Counting the levels of the smeared Cornell potential for charmonium

In the continuum in three dimensions, H = −0.625∇² + V(r), in GeV and GeV⁻¹, for two quarks of mass 1.6, with V(r) = −0.6 erf(2r)/r + 0.18r. For E = 2.2, 1.8 and 1.3, limit the number N(ℓ) of levels below E with angular momentum ℓ, and the total Σ(2ℓ + 1)N(ℓ).

Limits and their constants are rounded outwards to the digits shown (lower ones down, upper ones up), before being turned into whole counts. The tables' limits and the percentages come from the printed numbers.

In t = ln r, N(ℓ) counts the levels of −d²/dt² − q below −λ², where λ = ℓ + ½ and q = r²(E − V)/0.625. At E = 2.2, q = 0.032r(110r − 9r² + 30 erf(2r)), which peaks at r ≈ 8.3 and vanishes at 12.5. As q ≤ 85.79 ≤ 9.5², only ℓ ≤ 8 can count (Hardy). Each nodal interval needs its own share of ∫q₊^p dt, where q₊ = max(q, 0) (Bargmann for p = 1, otherwise Glaser–Martin–Grosse–Thirring):
∫q₊ dt ≈ 99.229, times 1/2, gives N ≤ 49.62/λ
∫q₊² dt ≈ 5706.1, times 3/16, gives N ≤ 1070/λ³
∫q₊⁴ dt ≈ 2.8906×10⁷, times 945/8192, gives N ≤ 3335000/λ⁷
Solvable wells in t, with y ∝ r^b, give both limits. Morse's c + A(2y − y²) has ⌈(√A − √(λ² − c))/|b| − ½⌉ levels. A negative count means none. Interval arithmetic proves:
(a) Aimed at ℓ = 0, y = (r/8.3)² allows q ≥ 85(2y − y²), so N ≥ ⌈4.109 − λ/2⌉.
(b) Aimed at ℓ = 0, y = (r/8.3)^(3/2) allows q ≤ 87(2y − y²), so N ≤ ⌈5.719 − 2λ/3⌉.
The table has the three integral limits that depend on λ, which are to be rounded down, and the lettered ones, which are to be rounded up. Then come the range that all the limits prove, and the true N from a validated node count.
ℓ | p=1 | p=2 | p=4 | (a) | (b) | proved | N
0 | 99.3 | 8560 | 427000000 | 3.85 | 5.39 | 4–6 | 5
1 | 33.1 | 318 | 196000 | 3.35 | 4.72 | 4–5 | 4
2 | 19.9 | 68.5 | 5470 | 2.85 | 4.06 | 3–5 | 4
3 | 14.2 | 24.96 | 519 | 2.35 | 3.39 | 3–4 | 3
4 | 11.1 | 11.8 | 89.3 | 1.85 | 2.72 | 2–3 | 3
5 | 9.03 | 6.44 | 21.91 | 1.35 | 2.06 | 2–3 | 2
6 | 7.64 | 3.90 | 6.81 | 0.85 | 1.39 | 1–2 | 2
7 | 6.62 | 2.54 | 2.50 | 0.35 | 0.72 | 1 | 1
8 | 5.84 | 1.75 | 1.05 | −0.15 | 0.06 | 0–1 | 0
The total, 148, is bracketed by 4 + 12 + 15 + 21 + 18 + 22 + 13 + 15 = 120 and 6 + 15 + 25 + 28 + 27 + 33 + 26 + 15 + 17 = 192. For ℓ ≤ 8, Bargmann alone allows 855, and all the integrals 642. Numerically, as λ rises from ½, N drops at λ ≈ 1.46, 3.21, 4.96, 6.69 and 8.41. These have Σλ ≈ 24.73 and Σλ³ ≈ 1052, which are 50% and 98% of their Lieb–Thirring limits, 49.62 and 1070.

At E = 1.8, q = 0.096r(30r − 3r² + 10 erf(2r)), which peaks at r ≈ 6.8 and vanishes at 10.3. As q ≤ 49.15 ≤ 7.5², only ℓ ≤ 6 can count. The integrals are about 57.486, 1890.1 and 3138500, so N ≤ 28.75/λ, 354.4/λ³ and 362100/λ⁷.
(a) Aimed at ℓ = 0, y = (r/6.8)² allows q ≥ 49(2y − y²), so N ≥ ⌈3.000 − λ/2⌉.
(b) Aimed at ℓ = 0, y = (r/6.8)^(3/2) allows q ≤ 50(2y − y²), so N ≤ ⌈4.215 − 2λ/3⌉.
ℓ | p=1 | p=2 | p=4 | (a) | (b) | proved | N
0 | 57.5 | 2840 | 46400000 | 2.75 | 3.89 | 3–4 | 4
1 | 19.2 | 106 | 21200 | 2.25 | 3.22 | 3–4 | 3
2 | 11.5 | 22.7 | 594 | 1.75 | 2.55 | 2–3 | 3
3 | 8.22 | 8.27 | 56.3 | 1.25 | 1.89 | 2 | 2
4 | 6.39 | 3.89 | 9.70 | 0.75 | 1.22 | 1–2 | 1
5 | 5.23 | 2.14 | 2.38 | 0.25 | 0.55 | 1 | 1
6 | 4.43 | 1.30 | 0.74 | −0.25 | −0.11 | 0 | 0
The total, 62, is bracketed by 3 + 9 + 10 + 14 + 9 + 11 = 56 and 4 + 12 + 15 + 14 + 18 + 11 = 74.

At E = 1.3, q = 0.032r(65r − 9r² + 30 erf(2r)), which peaks at r ≈ 5.0 and vanishes at 7.66. As q ≤ 20.81 ≤ 5.5², only ℓ ≤ 4 can count. The integrals are about 24.958, 346.42 and 102790, so N ≤ 12.48/λ, 64.96/λ³ and 11860/λ⁷.
(a) Aimed at ℓ = 3, y = (r/5)² allows q ≥ −0.21 + 21(2y − y²), so N ≥ ⌈1.791 − √(λ² + 0.21)/2⌉.
(b) Aimed at ℓ = 0, y = (r/5.2)² allows q ≥ 20(2y − y²), so N ≥ ⌈1.736 − λ/2⌉.
(c) Aimed at ℓ = 0, y = (r/5)^(3/2) allows q ≤ 21(2y − y²), so N ≤ ⌈2.556 − 2λ/3⌉.
ℓ | p=1 | p=2 | p=4 | (a) | (b) | (c) | proved | N
0 | 24.96 | 520 | 1520000 | 1.45 | 1.48 | 2.23 | 2–3 | 2
1 | 8.32 | 19.3 | 695 | 1.006 | 0.98 | 1.56 | 2 | 2
2 | 4.992 | 4.16 | 19.5 | 0.52 | 0.48 | 0.89 | 1 | 1
3 | 3.57 | 1.52 | 1.85 | 0.02 | −0.02 | 0.23 | 1 | 1
4 | 2.78 | 0.72 | 0.32 | −0.48 | −0.52 | −0.44 | 0 | 0
The total, 20, is bracketed by 2 + 6 + 5 + 7 = 20 and 3 + 6 + 5 + 7 = 21.